Casimir bounds for spins 1/2 on a centred wheel with 10 spokes

All 11 sites have spin s = 1/2. H = Σ J Sᵢ·Sⱼ over 20 bonds:
J = 2 on 1–2, 1–10, 2–3, 3–4, 4–5, 5–6, 6–7, 7–8, 8–9, 9–10
J = 1 on 1–11, 2–11, 3–11, 4–11, 5–11, 6–11, 7–11, 8–11, 9–11, 10–11
Bound E₀, the lowest of its 2048 energies, by splitting H into solvable pieces.

Bounds are rounded outwards (lower ones down, upper ones up). Gaps, the slack and its shares come from the printed numbers.

If H is a sum of pieces, E₀ is at least the sum of their lowest eigenvalues. S(A) sums the spins on the sites A, so S(A)² = Σ s(s+1) + 2Σ Sᵢ·Sⱼ. Two such spins of sizes a and b, coupled to c (written a ⊗ b → c), have S(A)·S(B) = [c(c+1) − a(a+1) − b(b+1)]/2. Images are under the 20 symmetries generated by (2 10)(3 9)(4 8)(5 7) and (1 2 3 4 5 6 7 8 9 10).

Minimizing each bond, E₀ ≥ −10×2×(1/2)×(1/2 + 1) − 10×(1/2)×(1/2 + 1) = −22.5. That would need S₁₁·S(1…10) = −10×0.75 = −7.5, below its minimum −3.

A star is a site with some of its neighbours. A linear program shares the couplings among stars:
  S₁·S(2,10,11) ≥ −(1/2)×(3/2 + 1) = −1.25 [10 images]
Pairs in several pieces get their full J: 2×1 = 2 on 1–2 (and pairs equivalent by symmetry). So E₀ ≥ −10×1.25 = −12.5. No weights do better: ⟨Sᵢ·Sⱼ⟩ = −0.5 on 1–2, 1–10, 2–3, 3–4, 4–5, 5–6, 6–7, 7–8, 8–9, 9–10; −0.25 on 1–11, 2–11, 3–11, 4–11, 5–11, 6–11, 7–11, 8–11, 9–11, 10–11 obeys all such inequalities at this energy. But it makes S(1,2,11)² = 2.25 + 2×(−0.5 − 2×0.25) = 0.25, below its minimum 0.75.

Adding triangles:
  0.75 S₁·S(2,10) ≥ −0.75×(1/2)×(1 + 1) = −0.75 [10 images]
  0.25 S(1,2,11)² ≥ 0.25×(1/2)×(3/2) = 0.1875 [10 images]
Pairs in several pieces get their full J: 2×0.75 + 0.5 = 2 on 1–2; 2×0.5 = 1 on 1–11 (and pairs equivalent by symmetry). Subtract the squares' s(s+1) terms, 7.5×0.75 = 5.625. So E₀ ≥ −10×0.75 + 10×0.1875 − 5.625 = −11.25. Bicliques such as S(1,3)·S(2,11) gain nothing.

S(A)², S(B)² and S(A)·S(B) commute, so mixed pieces are solvable too, bonded or not:
  0.6 S₁·S(2,10,11) + 0.1 S(2,10,11)² is least at 1/2 ⊗ 3/2 → 1: 0.6×(−1.25) + 0.1×3.75 = −0.375 [10 images]
  0.4 S₁·S(2,10) − 0.1 S(2,10)² is least at 1/2 ⊗ 1 → 1/2: 0.4×(−1) − 0.1×2 = −0.6 [10 images]
Pairs in several pieces get their full J: 2×0.6 + 2×0.4 = 2 on 1–2; 0.2 − 0.2 = 0 on 1–3; 0.6 + 2×0.2 = 1 on 1–11 (and pairs equivalent by symmetry). Subtract the squares' s(s+1) terms, 1×0.75 = 0.75. So E₀ ≥ −10×0.375 − 10×0.6 − 0.75 = −10.5.

Any state's mean energy bounds E₀ from above. A collinear state with 2, 4, 6, 8, 10 down frustrates 1–11, 3–11, 5–11, 7–11, 9–11 and gives −10×0.5 − 5×0.25 + 5×0.25 = −5. In a coupled state Sᵢ acts as gᵢS(A) (projection theorem), with g = 1 at first. Joining A to B adds the energy K times the product S(A)·S(B), where K = Σ J gᵢgⱼ over the bonds between them:
  Align S(3,5) to 1: g = 1/2.
  Align S(6,8) to 1: g = 1/2.
  S(3,5) with S₄, 1 ⊗ 1/2 → 1/2: product (0.75 − 2 − 0.75)/2 = −1, K = 2×2×(1/2) = 2, energy −2; g scales by (2 − 1)/0.75 = 4/3 and −1/3.
  S(6,8) with S₇, 1 ⊗ 1/2 → 1/2: product (0.75 − 2 − 0.75)/2 = −1, K = 2×2×(1/2) = 2, energy −2; g scales by (2 − 1)/0.75 = 4/3 and −1/3.
  S₁ with S(3,4,5), 1/2 ⊗ 1/2 → 1: product (2 − 0.75 − 0.75)/2 = 0.25, K = 0, energy 0; g scales by 1/2 and 1/2.
  S(1,3,4,5) with S₂, 1 ⊗ 1/2 → 1/2: product (0.75 − 2 − 0.75)/2 = −1, K = 2×(1/2) + 2×(1/3) = 5/3, energy −5/3; g scales by (2 − 1)/0.75 = 4/3 and −1/3.
  S(1…5) with S₉, 1/2 ⊗ 1/2 → 1: product (2 − 0.75 − 0.75)/2 = 0.25, K = 0, energy 0; g scales by 1/2 and 1/2.
  S(1…5,9) with S₁₀, 1 ⊗ 1/2 → 1/2: product (0.75 − 2 − 0.75)/2 = −1, K = 2×(1/3) + 2×(1/2) = 5/3, energy −5/3; g scales by (2 − 1)/0.75 = 4/3 and −1/3.
  S(1…5,9,10) with S(6,7,8), 1/2 ⊗ 1/2 → 0: product (0 − 0.75 − 0.75)/2 = −0.75, K = 2×(8/27)×(2/3) + 2×(2/3)×(2/3) = 104/81, energy −26/27.
So E₀ ≤ −2×2 − 2×5/3 − 26/27 = −224/27, with S = 1/2 carried by S₁₁.

method | certified E₀ | relative gap to −9.1844
20 bonds | ≥ −22.5000 | 145%
+ 1053 stars | ≥ −12.5000 | 36%
+ 10 triangles | ≥ −11.2500 | 22%
+ 10 bicliques | ≥ −11.2500 | 22%
20 pieces as above | ≥ −10.5000 | 14%
SDP, ⟨O†O⟩ ≥ 0 for O linear in the spins (6 moments, <0.1 s) | ≥ −15.4688 | 68%
SDP, O quadratic (72 moments, 0.1 s) | ≥ −9.4842 | 3.3%
collinear | ≤ −5.0000 | 46%
coupled | ≤ −8.2962 | 9.7%
diagonalization (blocks ≤ 165, <0.1 s) | −9.1845 to −9.1844 | 0

Uncertified ⟨Sᵢ·Sⱼ⟩, averaged over images, in the ground state (coupled state in brackets): −0.409 (−0.415) on 1–2, −0.100 (0.000) on 1–11. The last split's slack, −9.1844 + 10.5 = 1.3156, divides among its pieces by how far their means in that state (from unrounded correlations) exceed their minima:
piece | mean | minimum | share with images
0.4 S₁·S(2,10) − 0.1 S(2,10)² | −0.512 | −0.6 | 67%
0.6 S₁·S(2,10,11) + 0.1 S(2,10,11)² | −0.3313 | −0.375 | 33%

Diagonalization finds S = 1/2 for the ground state. It puts other total spins, led by 3/2, above −7.6845, so at least 1.4999 higher.